A metal ion with 6 nuclei, in a field

An electron spin 1/2 has H = 200 Sᶻ + Σ A S·I (model values, MHz) with 1 × ⁵¹V (I = 7/2, A = 30), 2 × ¹H (I = 1/2, A = 10), 2 × ¹H (I = 1/2, A = 6) and 1 × ¹H (I = 1/2, A = 4). Bound the lowest energy E at M = Sᶻ + Σ Iᶻ = −7/2, −1/2 and 3/2.

Bounds are rounded outwards (lower ones down, upper ones up), and the pieces' minima and the coefficients in Hψ/ψ are rounded down. Gains and percentages come from the printed bounds.

A star of bonds has no sign problem, so by Perron–Frobenius each group's total spin K is maximal in the lowest state, K = (7/2, 1, 1, 1/2). Give each a piece A S·K + βSᶻ − μm, with m = Sᶻ + Kᶻ. These sum to H − μM if Σβ = 200 + 3μ, and then E ≥ μM + the sum of their minima. Their lower Breit–Rabi levels are −A/4 − μm − ½√(A²(K+½)² + 2Aβm + β²), or AK/2 ± β/2 − μm in the stretched states m = ±(K+½). With μ = 0, β = (133, 35, 21, 11) gives E ≥ −125.853 − 23.714 − 14.228 − 6.853 = −170.648 at every M.

Barta's bound is E ≥ min Hψ/ψ for any ψ > 0, with the off-diagonal elements made negative. View a group as 2K qubits with n up, and take ψ = Π zⁿ. To the diagonal energy, flip-flops add −Σ|A|z(2K − n)/2 with the electron up, and −Σ|A|n/(2z) with it down.

M = −7/2. The basis state Sᶻ = −1/2, Kᶻ = (−1/2, −1, −1, −1/2) gives E ≤ −(200 − 30×1/2 − 10×1 − 6×1 − 4×1/2)/2 = −83.5. With μ = −15 the minima are:
  A = 30, β = 175.2, at m = −1: −7.5 − 15 − ½√(120² − 10512 + 175.2²) ≥ −115.483
  A = 10, β = 0, at m = −3/2 (stretched): 5 + 0 − 22.5 ≥ −17.500
  A = 6, β = −7.5, at m = −3/2 (stretched): 3 + 3.75 − 22.5 ≥ −15.750
  A = 4, β = −12.7, at m = 0: −1 − ½√(4² + 12.7²) ≥ −7.658
So E ≥ −115.483 − 17.500 − 15.750 − 7.658 + 52.5 = −103.891. With z = (1.47, 0.248, 0.135, 0.703), Hψ/ψ is at least:
  electron up, Σn = 2: −120.546 + 37.05n₁ + 6.24n₂ + 3.405n₃ + 3.406n₄, least at (0, 0, 2, 0): −113.736
  electron down, Σn = 3: −38.5 − 25.205n₁ − 25.162n₂ − 25.223n₃ − 4.845n₄, least at (1, 0, 2, 0): −114.151
So E ≥ −114.151 by Barta. Diagonalizing 23 states certifies [−103.7121, −103.7120], with ⟨Kᶻ⟩ ≈ (−0.65, −0.97, −0.99, −0.50).

M = −1/2. The basis state Sᶻ = −1/2, Kᶻ = (5/2, −1, −1, −1/2) gives E ≤ −(200 + 30×5/2 − 10×1 − 6×1 − 4×1/2)/2 = −128.5. With μ = −10.5 the minima are:
  A = 30, β = 169.5, at m = 2: −7.5 + 21 − ½√(120² + 20340 + 169.5²) ≥ −112.467
  A = 10, β = 9, at m = −3/2 (stretched): 5 − 4.5 − 15.75 ≥ −15.250
  A = 6, β = −2, at m = −3/2 (stretched): 3 + 1 − 15.75 ≥ −11.750
  A = 4, β = −8, at m = −1 (stretched): 1 + 4 − 10.5 ≥ −5.500
So E ≥ −112.467 − 15.250 − 11.750 − 5.500 + 5.25 = −139.717. With z = (2.16, 1, 1, 1), Hψ/ψ is at least:
  electron up, Σn = 5: −206.3 + 47.4n₁ + 10n₂ + 6n₃ + 4n₄, least at (0, 2, 2, 1): −170.3
  electron down, Σn = 6: −38.5 − 21.945n₁ − 10n₂ − 6n₃ − 4n₄, least at (6, 0, 0, 0): −170.17
So E ≥ −170.3 by Barta. Diagonalizing 36 states certifies [−139.5959, −139.5958], with ⟨Kᶻ⟩ ≈ (2.39, −0.95, −0.99, −0.50).

M = 3/2. The basis state Sᶻ = −1/2, Kᶻ = (7/2, 0, −1, −1/2) gives E ≤ −(200 + 30×7/2 − 6×1 − 4×1/2)/2 = −148.5. With μ = −6 the minima are:
  A = 30, β = 134, at m = 3: −7.5 + 18 − ½√(120² + 24120 + 134²) ≥ −108.324
  A = 10, β = 45, at m = −1/2: −2.5 − 3 − ½√(15² − 450 + 45²) ≥ −26.714
  A = 6, β = 6, at m = −3/2 (stretched): 3 − 3 − 9 ≥ −9.000
  A = 4, β = −3, at m = −1 (stretched): 1 + 1.5 − 6 ≥ −3.500
So E ≥ −108.324 − 26.714 − 9.000 − 3.500 − 9 = −156.538. With z = (3.53, 12.6, 1.25, 1), Hψ/ψ is at least:
  electron up, Σn = 7: −467.65 + 67.95n₁ + 68n₂ + 6.75n₃ + 4n₄, least at (4, 0, 2, 1): −178.35
  electron down, Σn = 8: −38.5 − 19.25n₁ − 5.397n₂ − 5.4n₃ − 4n₄, least at (7, 0, 1, 0): −178.65
So E ≥ −178.65 by Barta. Diagonalizing 35 states certifies [−154.3757, −154.3756], with ⟨Kᶻ⟩ ≈ (3.44, 0.02, −0.98, −0.50).

Each bound's distance from the upper end of E's enclosure, relative to that end's gain below the basis state. The last two bounds optimize a log ψ that is quadratic in the n's:
M | gain | pieces | Barta | quadratic, lower | quadratic, upper
−7/2 | 20.212 | 0.89% | 52% | −103.7122 (<0.01%) | −103.7120 (<0.01%)
−1/2 | 11.0958 | 1.1% | 277% | −139.5987 (0.026%) | −139.5955 (<0.01%)
3/2 | 5.8756 | 37% | 413% | −155.38 (17%) | −154.3718 (0.065%)